Error bounds on the dipole moment μ_y of trimethylamine N-oxide

Trimethylamine N-oxide, C₃H₉NO, has the SMILES C[N+](C)(C)[O-], whose order numbers its heavy atoms. The conformer taken has these (x, y, z) in Å and their images under x → −x: C1 (1.23, −0.11, −0.71), N2 (0, 0.39, 0), C4 (0, −0.11, 1.42), O5 (0, 1.75, 0), H on C1 (1.27, −1.21, −0.73), H on C1 (2.08, 0.30, −0.18), H on C1 (1.20, 0.30, −1.72), H on C4 (0.89, 0.30, 1.89), H on C4 (0, −1.21, 1.47). Ĥ is the Coulomb Hamiltonian of 6 electrons (36 more are frozen) in 9 orbitals: 13a′² 14a′² 7a″² of Hartree–Fock (RHF) in cc-pVDZ, and the span of their 6 most occupied MP2 natural virtuals. Its rounded integrals define a finite-basis problem, not the continuum one. Energies are in mEh, with totals counted from E(RHF) = −248.063 Eh. The Fock levels are 13a′ −509 (40% on O5), 14a′ −353, 7a″ −353, 15a′ 706 (60% on O5), 16a′ 1099, 8a″ 1099, 17a′ 1447, 18a′ 2956 and 9a″ 2956. Percentages are uncertified weights of orbitals on atoms and, below, of vectors in excitations i → a of the RHF determinant (only the largest are listed).

ψ is the lowest of 1292 ¹A′ states (in Cs), and A is the dipole moment μ_y, Σqy over all charges q, about the centre of nuclear charge (in D). Operators are projected on these states. Enclose ⟨A⟩ in ψ from the means E, a and standard deviations σ, Δ of Ĥ, A in trial states φ: configuration interaction truncated by excitation rank. A sharp floor under the second level may be used. Bounds are rounded outwards. Widths are taken from the printed bounds; other table entries, intermediate steps and diagnostics use unrounded values.

As an exception, ratios quoted in the text come from the printed numbers. Bounds on sin θ and the margin after ± are rounded up, and the worst-case cos θ down.

The one-electron matrix of A has the rounded eigenvalues −6.85 (×2), −6.66, −6.47 (×2), −5.54, −4.27, −4.26, −0.28, and the frozen electrons add 21.10. Filling the unrounded ones from either end with 3 pairs gives A₋ = −19.7 ≤ A ≤ A₊ = 3.5. Shell by shell, RHF gives 21.097 (frozen electrons) − 2×1.789 (13a′) − 2×5.611 (14a′) − 2×5.608 (7a″) ≈ −4.92. The determinant's Δ² = 2×2.57² (13a′ → 15a′) + 2×1.06² (14a′ → 16a′) + 2×1.06² (7a″ → 8a″) + … ≈ 4.25², and its σ² = 518² is 17% 14a′ 7a″ → 16a′ 8a″, 13% 14a′ 7a″ → 18a′ 9a″ and 9.2% 13a′ 14a′ → 15a′ 16a′. The second ¹A′ level (98% 14a′ → 15a′), rounded down, is β = 466. A verified Cholesky factorization of Ĥ − β plus a rank-one term proves that only ψ lies below it (this step needs the whole matrix, and is not timed below).

Write ψ = φ cos θ + χ sin θ, with χ ⊥ φ. Any admixture of levels above β adds to the spread of φ's energy, so (Temple, Eckart) tan θ ≤ σ/(β − E), which for CISD is 107.3/(466 + 80.2): at worst, sin θ = 0.1928 and cos θ = 0.9812. If B ⪰ 0 has mean b in φ, Cauchy–Schwarz gives ⟨B⟩ ≥ ⟨ψ|B|φ⟩²/b ≥ (b cos θ − Δ sin θ)²/b for a positive bracket (Weinhold). Here a = −5.08 and Δ = 3.767. For B = A + 19.7 the bracket is 14.62×0.9812 − 3.767×0.1928 = 13.62, so ⟨A⟩ ≥ −19.7 + 13.62²/14.62 ≈ −7.1. For B = 3.5 − A the bracket is 8.58×0.9812 − 3.767×0.1928 = 7.69, so ⟨A⟩ ≤ 3.5 − 7.69²/8.58 ≈ −3.3. Without Δ, the bound a ± (A₊ − A₋) sin θ = −5.08 ± 4.48 is 2.4 times as wide.

The same steps for each trial state, with the milliseconds taken to find it, give:
φ | dimension | ms | E | σ | a | Δ | sin θ ≤ | lower | upper
RHF | 1 | <0.1 | 0.0 | 518 | −4.92 | 4.25 | 0.744 | −16.7 | 2.8
CISD | 102 | 0.9 | −80.2 | 107 | −5.08 | 3.77 | 0.193 | −7.1 | −3.3
CISDT | 394 | 7 | −80.5 | 99.0 | −5.06 | 3.75 | 0.179 | −6.9 | −3.5
CISDTQ | 879 | 72 | −82.4 | 12.8 | −5.07 | 3.72 | 0.0233 | −5.26 | −4.89
CISDTQ5 | 1197 | 160 | −82.4 | 7.66 | −5.07 | 3.72 | 0.0140 | −5.18 | −4.96

The RHF value, −4.919, is first excluded by CISDTQ5, and that proves that correlation in this space lowers ⟨A⟩ by 0.04 to 0.27 D. ⟨A⟩ is negative, as CISD is the first to prove. The width at CISDTQ5 is 147% of 0.150, the distance from RHF's −4.919 to the uncertified true −5.069.

Diagonalization (uncertified) gives E₀ = −82.40 and ⟨A⟩ = −5.069, and locates the slack. For some of the trial states, the table compares the bound on sin θ that an exact E₀ would allow with the true value, and then shows what the error χ is made of and how much it changes ⟨A⟩:
φ | E − E₀ | Eckart's √((E − E₀)/(β − E₀)) | true sin θ | χ | unsigned cosine of χ and (A − a)φ | linear term, sin 2θ ⟨χ, Aφ⟩ | ⟨A⟩ − a
CISD | 2.2 | 0.064 | 0.022 | 80% quadruples | 0.077 | 0.013 | 0.012
CISDT | 1.9 | 0.060 | 0.020 | 94% quadruples | 0.067 | −0.010 | −0.011
CISDTQ | 0.025 | 0.0067 | 0.0020 | 61% 5-fold excitations | 0.059 | 0.00087 | 0.00085
CISDTQ5 | 0.0091 | 0.0041 | 0.0012 | 99% 6-fold excitations | 0.013 | −0.00012 | −0.00012

At CISDT, the bound on sin θ is 8.9 times the truth: it allows for an error only 548 above E₀, while the root-mean-square excitation is 4860. For CISDT, (A − a)φ is 95% singles and χ mainly quadruples, and taking the two as parallel overstates the linear term 15-fold.

With CISDTQ5's sin θ ≤ 0.0140, other observables are bounded too:
observable | range | RHF | a | Δ | lower | upper
kinetic energy, ½Σp² over the 6 active electrons (in Eh) | [6.1, 29.1] | 12.87 | 12.95 | 3.58 | 12.85 | 13.06
number of promoted electrons, the total occupation of the orbitals that RHF leaves empty | [0, 6] | 0 | 0.057 | 0.338 | 0.048 | 0.068

Varying N2–O5 (moving its two sides rigidly), with new orbitals, CISDTQ5 gives:
N2–O5 | β − E | σ | sin θ ≤ | range | a | Δ | lower | upper
1.36 Å | 548 | 7.66 | 0.0140 | [−19.7, 3.5] | −5.07 | 3.72 | −5.18 | −4.96
1.60 Å | 285 | 9.26 | 0.0325 | [−20, 5.2] | −5.35 | 4.24 | −5.64 | −5.06
1.80 Å | 177 | 8.61 | 0.0486 | [−21.6, 13] | −5.2 | 4.83 | −5.7 | −4.6
2.20 Å | 76 | 7.01 | 0.0921 | [−25.5, 19.9] | −4.0 | 5.27 | −5.2 | −2.8